Closed-form bounds for dodecahexaene in the Hubbard model

The molecule is C₁₂H₁₄, with the SMILES C=CC=CC=CC=CC=CC=C. Its 12 carbons, numbered in that order, have one π orbital each, and the 11 bonds are 1–2–…–12. The Hamiltonian is H = −t Σ hᵢⱼ + U Σ nᵢ↑nᵢ↓, where hᵢⱼ = Σσ (c†ᵢσ cⱼσ + h.c.) hops along a bond. Here t = 1 and U = 8, so energies are in units of t.

We bracket E₀, the lowest energy of this finite lattice model with 12 π electrons, from the bond graph and its spectrum. Working figures are rounded, while bounds come from interval arithmetic.

Bounds are rounded outwards (lower ones down, upper ones up), and working figures to the nearest. Gaps and percentages come from the printed bounds, and a percentage after “at least” is rounded down.

The graph is bipartite, with the six atoms 1, 3, 5, 7, 9 and 11 on one sublattice and six on the other, so by Lieb's theorem the ground state has spin 0. Its adjacency matrix A has no zero eigenvalues, and the eigenvalues are ±x, where y = x² solves y⁶ − 11y⁵ + 45y⁴ − 84y³ + 70y² − 21y + 1 = 0. So x = 1.9419, 1.7709, 1.4970, 1.1361, 0.7092 and 0.2411. Dropping the repulsion gives E₀ ≥ −2Σx ≥ −14.593.

At half filling the repulsion equals 4Σ(nᵢ − 1)². Shared equally among each atom's bonds, it leaves 11 dimers, whose lowest states are singlets at w/2 − √(w²/4 + 4), with w the mean of 8/degree over the two ends.

degrees | bonds | w | energy ≥
1 and 2 | 2 | 6 | −0.6056
2 and 2 | 9 | 4 | −0.8285

These add up to −8.6677. Give each atom all of its repulsion and half of each hop. Its d neighbours act as one orbital with hopping √d/2, so that star's lowest energy is 2 − √(4 + d). With two of degree 1 and 10 of degree 2, E₀ ≥ −2×0.2361 − 10×0.4495 = −4.9672.

Langer and Mattis's bound splits H − 24 by spin, into two copies of Tσ + 2Σsᵢ(nᵢσ − ½), where Tσ is one spin's hopping and sᵢ = 2nᵢ,−σ − 1 = ±1 is conserved. With s the diagonal matrix of those signs, each is at least −½tr√(A² + 4 − 2(As + sA)). Changing sign on one sublattice reverses only the last term, so by concavity it can be dropped:
E₀ ≥ 24 − tr√(A² + 4) ≈ 24 − 2(2.7876 + 2.6713 + 2.4982 + 2.3002 + 2.1220 + 2.0145) = −4.7876, and the certified bound is E₀ ≥ −4.788.

For upper bounds, let the two spins fill the negative levels of −A with opposite staggered potentials ±Δ. At Δ = 3.8, with ω = √(x² + Δ²), each eigenvalue ±x contributes −x²/ω to the hopping energy and Δ/ω to the total staggered moment.

x | eigenvalues | ω | x²/ω | Δ/ω
1.9419 | 2 | 4.2674 | 0.8837 | 0.8905
1.7709 | 2 | 4.1924 | 0.7480 | 0.9064
1.4970 | 2 | 4.0842 | 0.5487 | 0.9304
1.1361 | 2 | 3.9662 | 0.3254 | 0.9581
0.7092 | 2 | 3.8656 | 0.1301 | 0.9830
0.2411 | 2 | 3.8076 | 0.0153 | 0.9980

The hopping energy is −5.3024, and the moment per atom is m = 0.94440. Each atom's double occupancy is (1 − mᵢ²)/4, and uneven moments only lower the total, so this spin-density wave's repulsion is at most 24(1 − m²) ≈ 2.5946, and E₀ ≤ −2.707. A self-consistent unrestricted determinant reaches −2.710, with |n↑ − n↓| = 0.97 (1, 12) and 0.94 (2, 3, 4, 5, 6, 7, 8, 9, 10, 11) on the atoms in brackets.

A product of singlets puts the two-electron ground state on 1–2, 3–4, 5–6, 7–8, 9–10 and 11–12 (4 − √20 = −0.4721 each). The other five bonds average to zero, so E₀ ≤ −2.832.

With the product of singlets, −4.788 ≤ E₀ ≤ −2.832, a gap of 69% of that state's binding energy from separate atoms. A Lanczos vector over 853,776 determinants reaches −3.728, so at least 45% of that gap is on the upper side. Redoing the closed-form constructions at other U, with Δ retuned (to 0, the free determinant, for U ≤ 1), gives:

U | E₀ ≥ | ≤ spin-density wave | ≤ product of singlets | gap to the best of these
0.5 | −13.217 | −13.092 | −10.593 | 0.95%
1 | −12.054 | −11.592 | −9.369 | 4.0%
2 | −10.176 | −8.707 | −7.416 | 17%
4 | −7.573 | −5.169 | −4.970 | 47%
16 | −2.640 | −1.369 | −1.477 | 79%